One electron on the bare nuclei of C₂H₇NSi (SMILES N/C=C\[SiH3])

The 11 nuclei of C₂H₇NSi are fixed by this idealized Z-matrix, in bohr and degrees:
N1
C2 N1 2.6
C3 C2 2.5 N1 130
Si4 C3 3.45 C2 130 N1 0
H5 N1 1.9 C2 115 C3 20
H6 N1 1.9 C2 114 C3 150
H7 C2 2.05 N1 112 H5 −160
H8 C3 2.05 C2 118 N1 180
H9 Si4 2.8 C3 111 C2 100
H10 Si4 2.8 C3 109 C2 −140
H11 Si4 2.8 C3 111 C2 −20
One nonrelativistic electron in ℝ³ has H = −½Δ − Σ Zᵢ/rᵢ in atomic units. We enclose the deepest levels of this ion, C₂H₇NSi³⁹⁺.

Bounds are rounded outwards (lower ones down, upper ones up). Percentages come from the printed numbers.

Near a nucleus Z, the other 10 attract by Φ + U₁ + U₂ + …, where the multipole Uₗ has the angular mean square (Mₗrˡ)²/(2l+1), so M₁ is the field. Its 1s level should be near e = −Z²/2 − Φ. Distances are shown rounded, but all sums use them unrounded.
Si4: Φ = 7/6.42 + 6/5.41 + 6/3.45 + 1/5.78 + 1/8.15 + 1/7.22 + 1/4.63 + 3×1/2.8 ≈ 5.660, so e ≈ −103.660. The fields, 0.50 from C3, 0.21 from C2, 0.17 from N1, 0.13 from H9 and 6 more, combine to M₁ = 0.800; M₂ = 0.158 and M₃ = 0.076.

Cutting space into disjoint balls and their exterior, with Neumann conditions, lowers every level. For a nucleus alone in a ball of radius d, the slopes of hydrogen's regular s and p solutions at Zd give floors, in units of Z²: Si (d = 1) has its first two levels above −0.501×196 and −0.127×196; N (d = 0.7) has no level under −0.508×49; C (d = 0.7) has no level under −0.522×36; H (d = 0.6) has no level under −2.557. In N1's ball the others attract by at most Σ Z/(distance − 0.7) ≈ 6/1.9 + 6/3.92 + 14/5.72 + 2×1/1.2 + 1/3.17 + 1/5.69 + 1/7.20 + 1/7.997 + 1/5.33, which rounds up to 9.8. The exterior's potential is harmonic, so it is lowest on some ball's surface. For each ball, here are that attraction, the floors under its first two levels, and the floor under the potential on its surface.
ball | others | first | second | surface
N1 | 9.8 | −34.7 | – | −19.8
C2 | 12.2 | −31.0 | – | −20.8
C3 | 12.4 | −31.2 | – | −21.0
Si4 | 7.6 | −105.8 | −32.5 | −21.6
H5 (the worst H) | 12.6 | −15.2 | – | −14.3
So at most one level lies under ρ = −34.7, set by N1's first level, and the ground energy is at least −105.8, against −800 for the united atom. The balls tried give no ρ a full hartree above the 1s levels of C and N, so those aren't enclosed.

With that count, Temple's lower bound lies about σ²/(−34.7 − e) under the energy of a trial function with variance σ². A plain 1s has σ² ≈ M₁²/Z² + 9M₂²/2Z⁴ + 45M₃²/Z⁶. The factor 1 + Σ Uₗ(1/(lZ²) + r/((l+1)Z)), over l ≤ L, cancels those multipoles and gains about 9M₁²/4Z⁴ + 15M₂²/2Z⁶ + 525M₃²/8Z⁸.
Si4: σ² ≈ 0.800²/196 + 0.158²/8537 + 0.076²/167323 ≈ 0.0033, and with every remainder bounded it is at most 0.0033, costing 0.0033/69.0 = 4.8×10⁻⁵. Polarizing gains 3.7×10⁻⁵ + 2.5×10⁻⁸ + 2.6×10⁻¹⁰, and leaves σ² ≤ 3.2×10⁻⁶, 4.7×10⁻⁸, 1.1×10⁻⁸ for L = 1, 2, 3.

Temple's and Ritz's bounds take 0.1 s of interval arithmetic. The table has the level's enclosure without polarization, its widths before rounding as L grows, and the best enclosure.
level | near | L=0 | widths at L=1, 2, 3 | best | width/Φ
1 | Si4 | [−103.660516, −103.660468] | 5×10⁻⁸, 7×10⁻¹⁰, 1×10⁻¹⁰ | [−103.660505725, −103.660505723] | 4×10⁻⁸%

To more digits Si4's e is in [−103.6604682, −103.6604681], so level 1 lies between 3.75×10⁻⁵ and 3.77×10⁻⁵ below it. The balls' −105.8 was 2.1% too low.